Density-matrix bounds for FNS as F–N–S bends, (10e, 8o)

The model geometry is Cs, with these bond lengths in Å: N–F 1.38; N–S 1.56. Angle: S–N–F 113°. From there the angle F–N–S is set to θ = 90°, 105°, 120°, 135°, 150°, 165° and 180°. At each point H is the Coulomb Hamiltonian of 10 electrons in the 8 natural orbitals of a ¹A′ CASSCF/cc-pVDZ solution, with 11 inner orbitals (10 a′, 1 a″) kept full. This finite model is defined by its integrals in double precision, and its lower bounds say nothing about the continuum.

Orbitals at 120° (Cs labels; main atomic weights):
1 (a″): F 2pπ
2 (a′): nonbonding; S 3p 55%, N 2s 37%
3 (a′): σ(N–S); N 2p 58%, S 3p 37%
4 (a′): σ(N–F); F 2p 62%, N 2p 35%
5 (a″): π(N–S); S 3p 54%, N 2p 44%
6 (a″): π*(N–S); N 2p 50%, S 3p 45%
7 (a′): σ*(N–F); N 2p 46%, F 2p 30%
8 (a′): σ*(N–S); S 3p 45%, N 2p 30%

E(θ) is H's lowest singlet eigenvalue, in millihartree (mEh) from −551.268 hartree. The correlation energy will mean its depth below the restricted Hartree–Fock solution of H that is reached from Φ, the closed-shell determinant of these orbitals with most weight in that state. How do the lower bounds hold up along this path, and do MP2 or coupled cluster fall below them?

Energy bounds are rounded outwards (lower ones down, upper ones up), and MP2, CCSD and CCSD(T) energies towards E. The bounds' gaps, and the percentages that follow, come from the printed numbers.

⟨H⟩ is linear in the one- and two-electron density matrices (the moments), so its minimum under conditions that every state obeys is a lower bound, here certified in interval arithmetic. The minimizing moments are called the optimum. With annihilators a, occupations n = a†a and their total N, ⟨B†B⟩ ≥ 0 for any linear combination B of monomials aa (D), a†a† (Q) or a†a (G). For aaa (T1) or a†aa (T2), the three-electron terms cancel in ⟨B†B + BB†⟩ ≥ 0. The moments are spin-invariant, and obey the sum rules ⟨X(N − 10)⟩ = ⟨XS_z⟩ = 0 for X = 1 or a†a.

Full CI gives the trial state Ψ (¹A′), which is numerically exact, so the gaps below are the lower bounds' own slack.
θ | natural occupations | weight of Φ | correlation energy | E ≤
90° | 1.99 1.99 1.97 1.95 1.89 0.12 0.05 0.03 | 0.90 | 136 | −98.824
105° | 1.99 1.99 1.97 1.95 1.89 0.12 0.06 0.03 | 0.90 | 136 | −138.588
120° | 1.99 1.99 1.97 1.95 1.90 0.12 0.06 0.03 | 0.90 | 137 | −138.957
135° | 1.99 1.98 1.97 1.95 1.90 0.12 0.07 0.03 | 0.90 | 139 | −115.903
150° | 1.99 1.98 1.96 1.94 1.90 0.12 0.07 0.03 | 0.89 | 141 | −77.425
165° | 1.99 1.98 1.96 1.94 1.90 0.12 0.08 0.03 | 0.89 | 139 | −31.403
180° | 1.99 1.99 1.97 1.94 1.90 0.12 0.07 0.02 | 0.90 | 128 | 0.687

Lower bounds, with each gap as a share of the correlation energy:
θ | DQ | DQG | DQG+T1 | DQG+T1+T2
90° | −583 (356%) | −111.05 (9.0%) | −106.19 (5.4%) | −99.477 (0.48%)
105° | −618 (353%) | −150.69 (8.9%) | −145.86 (5.3%) | −139.256 (0.49%)
120° | −627 (356%) | −150.97 (8.8%) | −146.22 (5.3%) | −139.683 (0.53%)
135° | −617 (361%) | −128.48 (9.0%) | −123.67 (5.6%) | −116.709 (0.58%)
150° | −589 (363%) | −91.07 (9.7%) | −86.00 (6.1%) | −78.329 (0.64%)
165° | −534 (362%) | −46.47 (11%) | −40.82 (6.8%) | −32.387 (0.71%)
180° | −449 (351%) | −15.40 (13%) | −8.95 (7.5%) | −0.282 (0.76%)
mean seconds | 0.1 | 0.2 | 0.5 | 4.2

Next is the DQG optimum, uncertified. An eigenvalue is the least value of a condition's mean square over B with coefficients of norm 1 (– if above −10⁻⁵).
θ | DQG gap | largest difference from Ψ's occupations | T1 eigenvalue | T2 eigenvalue | gap closed by T1
90° | 12.226 | 0.025 | −0.0063 | −0.0091 | 40%
105° | 12.102 | 0.025 | −0.0064 | −0.0094 | 40%
120° | 12.013 | 0.027 | −0.0071 | −0.0099 | 40%
135° | 12.577 | 0.029 | −0.0074 | −0.010 | 38%
150° | 13.645 | 0.032 | −0.0075 | −0.011 | 37%
165° | 15.067 | 0.032 | −0.0091 | −0.013 | 37%
180° | 16.087 | 0.028 | −0.011 | −0.015 | 40%

At 120°, Ψ has the leading weights |22222000⟩ 0.899, |22220200⟩ 0.038, |22202020⟩ 0.018 (digits are occupations of that point's natural orbitals, in order). The DQG optimum violates T2, for example on orbitals 2 [nonbonding], 3 [σ(N–S)], 4 [σ(N–F)], 7 [σ*(N–F)] and 8 [σ*(N–S)]. Take B₁ = a†₃↑a₄↑a₂↑ and B₂ = a†₈↑a₇↑a₄↑ (braces are anticommutators).
rounded mean of | Ψ | DQG
{B₁†, B₁} = n₂↑(1−n₃↑)n₄↑ + (1−n₂↑)n₃↑(1−n₄↑) = n₃↑ − n₂↑n₃↑ + n₂↑n₄↑ − n₃↑n₄↑ | 0.0154 | 0.0189
{B₂†, B₂} = n₄↑n₇↑(1−n₈↑) + (1−n₄↑)(1−n₇↑)n₈↑ | 0.0046 | −0.0007
{B₁†, B₂} = −[n₄↑ + (1−n₄↑)]a†₂↑a†₈↑a₇↑a₃↑ = −a†₂↑a†₈↑a₇↑a₃↑ | 0.0054 | 0.0063
The last column's −0.0007 for B₂ is already impossible, and the cross term makes it worse. For B = B₁ − 2B₂, ⟨B†B + BB†⟩ = 0.0189 − 4×0.0007 − 4×0.0063 = −0.0091, against 0.0122 in Ψ. Alone, this 2×2 block gives E ≥ −150.76, closing 1.7% of the gap.

That optimum also violates T1, for example on orbitals 2 [nonbonding], 3 [σ(N–S)], 4 [σ(N–F)], 7 [σ*(N–F)] and 8 [σ*(N–S)]. Take B₁ = a₈↑a₄↑a₂↑ and B₂ = a₇↑a₄↑a₃↑.
rounded mean of | Ψ | DQG
{B₁†, B₁} = n₂↑n₄↑n₈↑ + (1−n₂↑)(1−n₄↑)(1−n₈↑) = 1 − n₂↑ − n₄↑ − n₈↑ + n₂↑n₄↑ + n₂↑n₈↑ + n₄↑n₈↑ | 0.0145 | 0.0169
{B₂†, B₂} = n₃↑n₄↑n₇↑ + (1−n₃↑)(1−n₄↑)(1−n₇↑) | 0.0036 | 0.0000
{B₁†, B₂} = [n₄↑ + (1−n₄↑)]a†₂↑a†₈↑a₇↑a₃↑ = a†₂↑a†₈↑a₇↑a₃↑ | −0.0054 | −0.0063
In the last column B₂ has a mean square of about zero, which by Cauchy–Schwarz leaves no room for such a cross term. For B = B₁ + 2B₂, ⟨B†B + BB†⟩ = 0.0169 + 4×0.0000 − 4×0.0063 = −0.0083, against 0.0073 in Ψ. Alone, this 2×2 block gives E ≥ −150.82, closing 1.2% of the gap.

At 180°, where the DQG gap is largest in mEh, Ψ has the leading weights |22222000⟩ 0.897, |22220200⟩ 0.040, |22202020⟩ 0.017. The DQG optimum violates T1, for example on orbitals 3 [σ(N–S)], 4 [σ(N–F)], 7 [σ*(N–F)] and 8 [σ*(N–S)]. Take B₁ = a₈↑a₇↑a₃↑ and B₂ = a₈↑a₇↑a₄↑.
rounded mean of | Ψ | DQG
{B₁†, B₁} = n₃↑n₇↑n₈↑ + (1−n₃↑)(1−n₇↑)(1−n₈↑) = 1 − n₃↑ − n₇↑ − n₈↑ + n₃↑n₇↑ + n₃↑n₈↑ + n₇↑n₈↑ | 0.0024 | 0.0014
{B₂†, B₂} = n₄↑n₇↑n₈↑ + (1−n₄↑)(1−n₇↑)(1−n₈↑) | 0.0005 | 0.0007
{B₁†, B₂} = [n₇↑n₈↑ − (1−n₇↑)(1−n₈↑)]a†₃↑a₄↑ = −(1 − n₇↑ − n₈↑)a†₃↑a₄↑ | −0.0006 | −0.0027
In the last column the cross term's size exceeds the Cauchy–Schwarz limit √(0.0014×0.0007) = 0.0010. For B = B₁ + B₂, ⟨B†B + BB†⟩ = 0.0014 + 0.0007 − 2×0.0027 = −0.0033, against 0.0017 in Ψ. Alone, this 2×2 block gives E ≥ −15.31, closing 0.6% of the gap.

That optimum also violates T2, for example on orbitals 4 [σ(N–F)], 5 [π(N–S)], 6 [π*(N–S)], 7 [σ*(N–F)] and 8 [σ*(N–S)]. Take B₁ = a†₆↓a₈↑a₇↑, B₂ = a†₅↓a₈↑a₄↑ and B₃ = a†₅↓a₇↑a₄↑.
rounded mean of | Ψ | DQG
{B₁†, B₁} = (1−n₆↓)n₇↑n₈↑ + n₆↓(1−n₇↑)(1−n₈↑) = n₆↓ − n₆↓n₇↑ − n₆↓n₈↑ + n₇↑n₈↑ | 0.0483 | 0.0543
{B₂†, B₂} = n₄↑(1−n₅↓)n₈↑ + (1−n₄↑)n₅↓(1−n₈↑) | 0.0248 | 0.0255
{B₃†, B₃} = n₄↑(1−n₅↓)n₇↑ + (1−n₄↑)n₅↓(1−n₇↑) | 0.0066 | 0.0053
{B₁†, B₂} = [n₈↑ + (1−n₈↑)]a†₅↓a†₇↑a₆↓a₄↑ = a†₅↓a†₇↑a₆↓a₄↑ | 0.0018 | 0.0071
{B₁†, B₃} = −[n₇↑ + (1−n₇↑)]a†₅↓a†₈↑a₆↓a₄↑ = −a†₅↓a†₈↑a₆↓a₄↑ | 0.0055 | 0.0076
{B₂†, B₃} = [n₄↑(1−n₅↓) − (1−n₄↑)n₅↓]a†₈↑a₇↑ = (n₄↑ − n₅↓)a†₈↑a₇↑ | −0.0091 | −0.0114
For B = B₁ − 2B₂ − 4B₃, the last column gives ⟨B†B + BB†⟩ = 0.0543 + 4×0.0255 + 16×0.0053 − 4×0.0071 − 8×0.0076 − 16×0.0114 = −0.0305, against 0.0563 in Ψ. Alone, this 3×3 block gives E ≥ −15.37, closing 0.2% of the gap.

MP2, CCSD (iterated from the CISD amplitudes) and CCSD(T) are floating-point values for the same H, on the restricted Hartree–Fock solution that Φ relaxes to.
θ | HOMO–LUMO gap (hartree) | MP2 | CCSD | CCSD(T)
90° | 0.53 | −75.6 | −96.0 | −97.48
105° | 0.53 | −114.8 | −135.4 | −137.14
120° | 0.51 | −114.9 | −135.2 | −137.40
135° | 0.48 | −90.6 | −111.7 | −114.26
150° | 0.46 | −49.9 | −73.1 | −75.74
165° | 0.45 | −1.0 | −27.5 | −29.87
180° | 0.49 | 30.9 | 3.9 | 1.96
All the values shown lie above the upper bounds, and so above E.

One point's lower bound and another's upper bound enclose E(180°) − E(120°), which the trial energies put at 139.644.
conditions | at least | at most | width over that
DQG | −15.40 − (−138.957) = 123.557 | 0.687 − (−150.97) = 151.657 | 20%
DQG+T1 | −8.95 − (−138.957) = 130.007 | 0.687 − (−146.22) = 146.907 | 12%
DQG+T1+T2 | −0.282 − (−138.957) = 138.675 | 0.687 − (−139.683) = 140.37 | 1.2%
Even the last rung cannot show that 120° is lower than 105°.